Where Temple's bound loses for ¹Σ⁺ and ³Σ⁺ in LiH₂³⁺ (line with spacings R and 5R/4, R = 1.25 bohr)

Two electrons move in the continuum around fixed nuclei: H(1), Li and H(2) lie on a line in that order, with spacings R and 5R/4, where R = 1.25. In atomic units Ĥ = h₁ + h₂ + 1/r₁₂, with h = −∇²/2 − 1/r_H(1) − 3/r_Li − 1/r_H(2). Energies omit the nuclear repulsion, 3/1.25 + 3/1.5625 + 1/2.8125 ≈ 4.676. The point group is C∞v, of whose rotations about the z axis only multiples of 45° are used to sort the states. In each of the sectors ¹Σ⁺ (totally symmetric) and ³Σ⁺, the levels are E₀ ≤ E₁ ≤ …, with each multiplet counted once. How is a trial function's residual spread over kinetic energy, and what does weighting it gain?

Bounds are rounded outwards (lower ones and ρ down, upper ones up), and gaps and percentages come from the printed numbers. Gaps, w and w·m are rounded up, and shares of ‖r‖² down.

Certified lower bounds on the levels of h include −5.946 (1σ), −2.787 (2σ), −2.417 (3σ) and −1.558 (4σ). Their sums bound the levels of Ĥ, as the repulsion is positive. Bazley's projection, 1/r₁₂ ≥ (Q r₁₂ Q)⁻¹ with Q spanned by the pairs of 43 orbitals, restores part of it:

sector | some low configurations without repulsion | Bazley's E₀ ≥ | Bazley's E₁ ≥
¹Σ⁺ | (1σ)² −11.892, 1σ 2σ −8.733, 1σ 3σ −8.363 | −10.296 | −7.922
³Σ⁺ | 1σ 2σ −8.733, 1σ 3σ −8.363, 1σ 4σ −7.504 | −8.007 | −7.733

For a normalized ψ of K symmetrized correlated Gaussians, λ = ⟨Ĥ⟩ is an upper bound and r = (Ĥ − λ)ψ is the residual. If λ < ρ ≤ E₁, then (Ĥ − E₀)(Ĥ − ρ) ≥ 0, which gives Temple's E₀ ≥ λ − ‖r‖²/(ρ − λ). Even with half its kinetic energy, h is certified to stay above −11. So with T the electrons' kinetic energy and any s > 0, Ĥ + c ≥ (T + s)/2 for c = 22 + s/2. Dividing the product by Ĥ + c discounts the residual's short wavelengths, and gives the weighted bound E₀ ≥ λ − μ(ρ + c)/(ρ − λ) for a certified μ ≥ 2⟨r|(T + s)⁻¹|r⟩. Both norms are rounded up far enough to cover the rounding of λ.

Both norms come from m(t) = ⟨r|exp(−tT)|r⟩, in which kinetic energies above about 1/t are damped: ‖r‖² = m(0), and μ must be at least 2∫exp(−st)m(t)dt over t > 0. That integrand is convex, so trapezoids overestimate it, and any μ ≥ Σ w·m will do. The weight w is exp(−st) times the lengths of the intervals beside t, with 2/s for the unbounded one. Each sector's first table has m for several bases, and that sum for the largest, all rounded up. Its second compares some smaller bases' gaps with their error, estimated by the height δ of their λ above the best one.

¹Σ⁺ has ρ = −7.922, s = 5 and c = 24.5:

t | m, K = 16 | m, K = 64 | m, K = 256 | w | w·m
0 | 7.98 | 1.26 | 0.304 | 2.00×10⁻⁷ | 6.08×10⁻⁸
2×10⁻⁷ | not computed | not computed | 0.0368 | 1.00×10⁻⁶ | 3.68×10⁻⁸
1×10⁻⁶ | not computed | not computed | 0.00626 | 4.80×10⁻⁶ | 3.01×10⁻⁸
5×10⁻⁶ | not computed | 0.140 | 0.00136 | 1.90×10⁻⁵ | 2.59×10⁻⁸
2×10⁻⁵ | not computed | 0.0611 | 0.000506 | 9.50×10⁻⁵ | 4.81×10⁻⁸
0.0001 | 1.64 | 0.0238 | 0.000174 | 0.000480 | 8.36×10⁻⁸
0.0005 | 0.509 | 0.00750 | 5.57×10⁻⁵ | 0.00190 | 1.06×10⁻⁷
0.002 | 0.189 | 0.00246 | 2.03×10⁻⁵ | 0.00941 | 1.92×10⁻⁷
0.01 | 0.0456 | 0.000573 | 5.10×10⁻⁶ | 0.0457 | 2.34×10⁻⁷
0.05 | 0.00872 | 9.91×10⁻⁵ | 7.43×10⁻⁷ | 0.148 | 1.10×10⁻⁷
0.2 | 0.00134 | 1.29×10⁻⁵ | 7.57×10⁻⁸ | 0.203 | 1.54×10⁻⁸

The sum is at most 9.43×10⁻⁷. With μ = 9.43×10⁻⁷ and λ = −10.17173998 the gap is 9.43×10⁻⁷·16.578/2.24973998 ≤ 0.00000695, against Temple's 0.304/2.24973998 ≤ 0.136. So E₀ ∈ [−10.17174693, −10.17173998].

K | λ | δ | ‖r‖² | μ | Temple gap/δ | weighted gap/δ
4 | −10.107 | 0.0647 | 23.0 | 0.122 | 163 | 14
8 | −10.154 | 0.0177 | 13.0 | 0.0327 | 329 | 14
16 | −10.1683 | 0.00344 | 7.98 | 0.00800 | 1033 | 17
32 | −10.17129 | 0.000450 | 2.44 | 0.00109 | 2411 | 18
64 | −10.171699 | 4.10×10⁻⁵ | 1.26 | 0.000108 | 13660 | 19

³Σ⁺ has ρ = −7.733, s = 5 and c = 24.5:

t | m, K = 16 | m, K = 64 | m, K = 256 | w | w·m
0 | 10.1 | 2.24 | 0.311 | 1.00×10⁻⁶ | 3.11×10⁻⁷
1×10⁻⁶ | not computed | not computed | 0.0255 | 5.00×10⁻⁶ | 1.28×10⁻⁷
5×10⁻⁶ | not computed | not computed | 0.00772 | 1.90×10⁻⁵ | 1.47×10⁻⁷
2×10⁻⁵ | not computed | 0.439 | 0.00267 | 9.50×10⁻⁵ | 2.54×10⁻⁷
0.0001 | not computed | 0.127 | 0.000887 | 0.000480 | 4.26×10⁻⁷
0.0005 | 1.98 | 0.0431 | 0.000344 | 0.00190 | 6.54×10⁻⁷
0.002 | 0.644 | 0.0142 | 0.000149 | 0.00941 | 1.41×10⁻⁶
0.01 | 0.224 | 0.00393 | 4.50×10⁻⁵ | 0.0457 | 2.06×10⁻⁶
0.05 | 0.0485 | 0.000766 | 8.29×10⁻⁶ | 0.148 | 1.23×10⁻⁶
0.2 | 0.00790 | 0.000101 | 1.08×10⁻⁶ | 0.203 | 2.20×10⁻⁷

The sum is at most 6.84×10⁻⁶. With μ = 6.84×10⁻⁶ and λ = −7.996977 the gap is 6.84×10⁻⁶·16.767/0.263977 ≤ 0.000435, against Temple's 0.311/0.263977 ≤ 1.18. So E₀ ∈ [−7.997412, −7.996977].

K | λ | δ | ‖r‖² | μ | Temple gap/δ | weighted gap/δ
4 | −7.762 | 0.235 | 17.6 | 0.126 | 2583 | 310
8 | −7.926 | 0.0710 | 16.3 | 0.114 | 1190 | 139
16 | −7.980 | 0.0170 | 10.1 | 0.0340 | 2405 | 136

At most 2.72 m(t) of ‖r‖² can lie at kinetic energies T < 1/t, so the rest lies higher. That share is shown for the largest basis, using a lower bound on its ‖r‖². The table also gives the factors by which the error and the two norms fall as K grows, and the enclosure's width relative to the ionization energy (the ion's ground energy, from a separate trial function, less this level's upper bound: −5.945 + 10.171 = 4.226 for ¹Σ⁺, −5.945 + 7.996 = 2.051 for ³Σ⁺).

sector | share of ‖r‖² | K | δ falls by | μ by | ‖r‖² by | width | seconds for the largest basis
¹Σ⁺ | 1 − 2.72·0.00626/0.302 ≥ 94% at T > 1000000 | 16 → 64 | 84 | 74 | 6.3 | 0.00016% | 53
³Σ⁺ | 1 − 2.72·0.0255/0.310 ≥ 77% at T > 1000000 | 4 → 16 | 14 | 3.7 | 1.7 | 0.021% | 52